Free energy of a mixed-spin Heisenberg cluster of five sites

Quantum spins a, c, d, e of size 5/2 and b of size 1 have H = ΣJ S·S′ = a·b + b·d + b·e + 3 (c·d + c·e). With ħ and Boltzmann's constant 1, bound F = −T ln Z at T = 15.

Bounds are rounded outwards (lower ones down, upper ones up), and the gaps between them come from the printed numbers.

There are 6⁴ × 3 = 3888 states. With X = S(S + 1) = 35/4 and 2, the means mₙ of Hⁿ over them are m₁ = 0, m₂ = ΣJ²XX′/3 = (3×2×(35/4) + 2×9×(35/4)²)/3 = 3815/8 and, with no triangles, m₃ = −ΣJ³XX′/6 = −(3×2×(35/4) + 2×27×(35/4)²)/6 = −11165/16. Exact integer traces give the next ones as 51896635/96, −486522995/192.

Adding angular momenta, b·(a + d + e) ≥ −17/2 and 3 c·(d + e) ≥ −45, so H ≥ −107/2. Parallel spins give the ceiling 45.

Z/3888 is the mean over the spectrum of φ(x) = exp(−(1/15)x), whose derivatives alternate in sign. A Gauss, Radau or Lobatto rule replaces the spectrum by a few weighted nodes with the same first K moments. It fixes none, one or both of those two ends as nodes, and the others are the roots of an orthogonal polynomial. By Hermite's remainder it overestimates Z if it has a node at −107/2, and otherwise underestimates it.
K = 2: Radau gives 0.142814 φ(−107/2) + 0.8572 φ(3815/428) ≈ 5.0554 + 0.4732, so F ≥ −149.634.
   Radau gives 0.8094 φ(−763/72) + (763/4003) φ(45) ≈ 1.641 + 0.009, so F ≤ −131.496.
K = 3: Lobatto gives 0.07819 φ(−107/2) + 0.7980 φ(−1.738) + 0.1238 φ(45) ≈ 2.768 + 0.896 + 0.006, so F ≥ −143.488.
   Gauss, from the roots of 872x² + 1276x − 415835, gives 0.4833 φ(−22.58) + 0.5167 φ(21.12) ≈ 2.178 + 0.126, so F ≤ −136.504.
K = 4: Radau, from the roots of x² − 13.7163x − 341.571, gives 0.041575 φ(−107/2) + 0.589515 φ(−12.8549) + 0.36891 φ(26.571) ≈ 1.4717 + 1.3889 + 0.0627, so F ≥ −140.076.
   Radau, from the roots of x² + 19.71434x − 283.4647, gives 0.314031 φ(−29.3669) + 0.61239 φ(9.6525) + 0.07358 φ(45) ≈ 2.22449 + 0.32178 + 0.00366, so F ≤ −138.025.
K = 5: Lobatto, from the roots of x² + 4.4024x − 310.08, gives 0.026751 φ(−107/2) + 0.431415 φ(−19.9473) + 0.48704 φ(15.545) + 0.05479 φ(45) ≈ 0.94694 + 1.63091 + 0.17278 + 0.00273, so F ≥ −139.178.
   Gauss, from the roots of x³ + 4.51743x² − 1127.00x − 1456.44, gives 0.19025 φ(−35.286) + 0.577143 φ(−1.2876) + 0.232604 φ(32.057) ≈ 2.000 + 0.629 + 0.027, so F ≤ −138.637.
K = 6: Radau, from the roots of x³ − 13.444x² − 880.64x + 4678.5, gives 0.017381 φ(−107/2) + 0.29122 φ(−26.482) + 0.5189 φ(5.068) + 0.1725 φ(34.86) ≈ 0.6153 + 1.7020 + 0.3701 + 0.0169, so F ≥ −138.908.
   Radau, from the roots of x³ + 25.771x² − 708.00x − 7481.1, gives 0.127936 φ(−39.005) + 0.491121 φ(−8.7316) + 0.341406 φ(21.966) + 0.0395368 φ(45) ≈ 1.723 + 0.879 + 0.079 + 0.002, so F ≤ −138.788.

Twenty traces took 10 s. Gaps are relative to −T ln 3888 − F, which is 14.9 at the last row's midpoint.
K | F ≥ | F ≤ | gap
6 | −138.908 | −138.788 | 0.81%
7 | −138.856 | −138.831 | 0.17%
8 | −138.8441 | −138.8398 | 0.029%
9 | −138.84220 | −138.84150 | 0.0047%
10 | −138.84191 | −138.84179 | 0.00081%
11 | −138.841855 | −138.841840 | 0.00010%
For the lower bound at K = 6, the bond-by-bond floor −63 gives −138.961, and the floor −53.27 from a certified diagonalization gives −138.907.

The susceptibility has χT = tr M²e^(−H/T)/Z, with M = ΣSᶻ. The same rules bound that trace, on the spectrum weighted by M², and it is divided by the opposite bound on Z. The mean of M² over all states is ΣX/3 = 37/3, that of M²H is (2/9)ΣJXX′ = 455/4, and higher powers of H give 327355/48, 35845985/288, 1545166385/192. With K = 12:
T | F ≥ | F ≤ | χT ≥ | χT ≤
60 | −499.918 | −499.917 | 10.587 | 10.588
30 | −255.832 | −255.831 | 9.186 | 9.187
15 | −138.842 | −138.841 | 7.369 | 7.370
15/2 | −86.915 | −86.913 | 5.898 | 5.902
15/4 | −66.24 | −66.09 | 4.96 | 5.45